A particle in a polyiamond of 41 triangles

·· ▲A ▼B ▲C ▼D ·· ·· ▲E ·· ··
·· ·· ▲F ▼G ▲H ▼I ▲J ▼K ▲L ··
▼M ▲N ▼O ▲P ▼Q ▲R ▼S ▲T ▼U ▲V
▲W ▼X ▲Y ▼Z ▲a ▼b ▲c ▼d ·· ▼e
▼f ·· ▼g ▲h ▼i ▲j ▼k ▲l ·· ··
·· ·· ·· ·· ▲m ▼n ·· ▼o ·· ··

These equilateral triangles of side 1 are joined along their common edges. Bound the lowest eigenvalue λ₁ of the continuum −∇² with hard walls. Where is the particle?

Bounds are rounded outwards (lower ones down, upper ones up), and the tabulated levels μ are rounded down. Gaps come from the printed bounds.

The area is 41√3/4, so Faber–Krahn gives λ₁ ≥ 1.023. Along the three lattice directions, chord lengths ℓ are at most (6, 5, 5) in R; (6, 5, 4) in G, Q, b and c; (5, 5, 4) in O. Each chord costs at least π²/ℓ², |∇ψ|² is 2/3 of the three squared derivatives' sum, and no triangle, listed or not, has a smaller Σ1/ℓ² than the first, so λ₁ ≥ (2π²/3)(1/36 + 1/25 + 1/25) ≥ 0.7091.

Crouzeix–Raviart functions are linear on each triangle and match only at edge midpoints. Their lowest level μ obeys μu = 16u − 4s, where s sums u over the other edges of an edge's two triangles. By Collatz–Wielandt, the largest s/u for any positive u on the 48 inner edges bounds μ from below:

edge | u | s | s/u ≤
AB | 4 | 12 | 3.000
BC | 12 | 4 + 11 + 28 = 43 | 3.584
CD | 11 | 12 + 28 = 40 | 3.637
CG | 28 | 12 + 11 + 32 + 48 = 103 | 3.679
EK | 15 | 35 + 19 = 54 | 3.600
FG | 32 | 28 + 41 + 48 = 117 | 3.657
FO | 41 | 32 + 48 + 71 = 151 | 3.683
GH | 48 | 28 + 32 + 43 + 73 = 176 | 3.667
HI | 43 | 48 + 73 + 37 = 158 | 3.675
HQ | 73 | 48 + 43 + 87 + 90 = 268 | 3.672
IJ | 37 | 43 + 35 + 57 = 135 | 3.649
JK | 35 | 15 + 37 + 57 + 19 = 128 | 3.658
JS | 57 | 37 + 35 + 80 + 57 = 209 | 3.667
KL | 19 | 15 + 35 + 19 = 69 | 3.632
LU | 19 | 19 + 35 + 16 = 70 | 3.685
MN | 24 | 48 + 40 = 88 | 3.667
NO | 48 | 41 + 24 + 40 + 71 = 176 | 3.667
NX | 40 | 24 + 48 + 27 + 48 = 147 | 3.675
OP | 71 | 41 + 48 + 87 + 85 = 261 | 3.677
PQ | 87 | 73 + 71 + 85 + 90 = 319 | 3.667
PZ | 85 | 71 + 87 + 70 + 85 = 313 | 3.683
QR | 90 | 73 + 87 + 80 + 90 = 330 | 3.667
RS | 80 | 57 + 90 + 90 + 57 = 294 | 3.675
Rb | 90 | 90 + 80 + 87 + 74 = 331 | 3.678
ST | 57 | 57 + 80 + 35 + 37 = 209 | 3.667
TU | 35 | 19 + 57 + 37 + 16 = 129 | 3.686
Td | 37 | 57 + 35 + 44 = 136 | 3.676
UV | 16 | 19 + 35 + 5 = 59 | 3.688
Ve | 5 | 16 | 3.200
WX | 27 | 40 + 8 + 48 = 96 | 3.556
Wf | 8 | 27 | 3.375
XY | 48 | 40 + 27 + 70 + 38 = 175 | 3.646
YZ | 70 | 85 + 48 + 38 + 85 = 256 | 3.658
Yg | 38 | 48 + 70 + 21 = 139 | 3.658
Za | 85 | 85 + 70 + 87 + 70 = 312 | 3.671
ab | 87 | 90 + 85 + 70 + 74 = 319 | 3.667
ai | 70 | 85 + 87 + 38 + 48 = 258 | 3.686
bc | 74 | 90 + 87 + 44 + 51 = 272 | 3.676
cd | 44 | 37 + 74 + 51 = 162 | 3.682
ck | 51 | 74 + 44 + 42 + 28 = 188 | 3.687
gh | 21 | 38 + 38 = 76 | 3.620
hi | 38 | 70 + 21 + 48 = 139 | 3.658
ij | 48 | 70 + 38 + 42 + 27 = 177 | 3.688
jk | 42 | 51 + 48 + 27 + 28 = 154 | 3.667
jn | 27 | 48 + 42 + 8 = 98 | 3.630
kl | 28 | 51 + 42 + 8 = 101 | 3.608
lo | 8 | 28 | 3.500
mn | 8 | 27 | 3.375

So μ ≥ 16 − 4×59/16 = 5/4, from UV and ij. Liu's bound 1/λ₁ ≤ 1/μ + (0.1893h)² allows for what such functions miss on triangles of side h. With h = 1 it gives λ₁ ≥ 1.196. From above, take a continuous piecewise linear ψ with these values on the lattice with h = 1/2, where dots lie on the wall:

         ·   ·   ·   ·   ·       ·
       ·   0   1   1   ·       ·   ·
     ·   ·   ·   3   ·   ·   ·   2   ·
           ·   6   8   8   7   6   4   ·
 ·   ·   ·   7  12  15  14  12   8   4   ·
   ·   3   8  14  18  19  17  12   6   2   ·
     ·   6  12  17  20  19  14   7   ·   0   ·
   ·   3   8  13  17  18  15   8   ·   ·   ·
 ·   0   ·   7  12  14  13   8   ·       ·
   ·   ·   ·   5   7   8   6   3   ·
     ·       ·   ·   ·   3   ·   1   ·
                   ·   0   ·   ·   ·
                 ·   ·   ·       ·

With Σψ² = 5979 and Σψψ′ = 16208 over neighbouring pairs, λ₁ ≤ 32(17937 − 16208)/(17937 + 16208) ≤ 1.621. On finer meshes, the same two methods give:

h | edges | μ | lower | upper | gap/upper | time
1/2 | 219 | 1.4334 | 1.415 | 1.608 | 12% | 20 ms
1/4 | 930 | 1.47788 | 1.473 | 1.543 | 4.5% | 30 ms
1/8 | 3828 | 1.4954 | 1.494 | 1.521 | 1.8% | 80 ms
1/16 | 15528 | 1.5024 | 1.502 | 1.513 | 0.73% | 0.8 s (also bounding λ₂ to λ₅)

Given λ₂ ≥ 3.41 from the last mesh, Lehmann–Goerisch with 4325 quartic functions narrows this to 1.507220 ≤ λ₁ ≤ 1.507262.

From the largest down, the probabilities in the best trial state, and in brackets those of the Crouzeix–Raviart eigenvector at h = 1 (both uncertified), are R 10.6% (9.6%), b 9.8% (9.0%), Q 9.7% (8.8%), P 9.0% (8.3%), a 8.9% (8.3%), Z 8.7% (8.0%), S 6.0% (5.4%), c 4.0% (4.3%), H 3.9% (3.9%), O 3.4% (3.8%), i 3.4% (3.6%), Y 3.3% (3.5%) and the other 29 together 19.3% (23.5%).